An entropy bound for a polygonal well

(a) A particle in the plane has H = −∇² + N (ħ²/2m = 1), where N = max[|y − 2x|, |−x − 2y|]. Enclose its lowest energy E₀.
(b) As in (a), with N = max[|y − 6x|, |−x − 2y|].

Bounds are rounded outwards (lower ones down, upper ones up). Percentage gaps come from the rounded numbers as printed.

(a) Cut the polygon N ≤ 1 into triangles from the origin, which come in opposite pairs. Half of the polygon's sides are
  y − 2x = 1 from (−1/5, 3/5) to (−3/5, −1/5): area 1/5, |∇N|² = 5
  −x − 2y = 1 from (−3/5, −1/5) to (1/5, −3/5): area 1/5, |∇N|² = 5
So its area is A = 2(1/5 + 1/5) = 4/5, and |∇N|² has the mean μ = 2(1 + 1)/(4/5) = 5.

The logarithmic Sobolev inequality and Gibbs's principle give βE₀ ≥ 2 + ln(πβ/Z) for every β > 0, where Z = ∫exp(−βN) = 2A/β². The best β makes the right side 3. The logarithmic Sobolev bound is E₀ ≥ 3(π/(2eA))^(1/3) = 3(5π/(8e))^(1/3) > 2.691.

The state exp(−aN²/2) has the energy μa + √(π/(4a)). The best width of the trial state gives E₀ ≤ 3(πμ/16)^(1/3) = 3(5π/16)^(1/3) < 2.982.

So 2.691 ≤ E₀ ≤ 2.982, a gap of 9.8% of the upper bound. A grid gives about 2.77 (uncertified).

(b) Half of the polygon's sides are
  y − 6x = 1 from (−1/13, 7/13) to (−3/13, −5/13): area 1/13, |∇N|² = 37
  −x − 2y = 1 from (−3/13, −5/13) to (1/13, −7/13): area 1/13, |∇N|² = 5
So its area is A = 2(1/13 + 1/13) = 4/13, and |∇N|² has the mean μ = 2(37/13 + 5/13)/(4/13) = 21.

The logarithmic Sobolev bound is E₀ ≥ 3(π/(2eA))^(1/3) = 3(13π/(8e))^(1/3) > 3.70.

The best width of the trial state gives E₀ ≤ 3(πμ/16)^(1/3) = 3(21π/16)^(1/3) < 4.82.

So 3.70 ≤ E₀ ≤ 4.82, a gap of 23% of the upper bound. A grid gives about 4.16 (uncertified).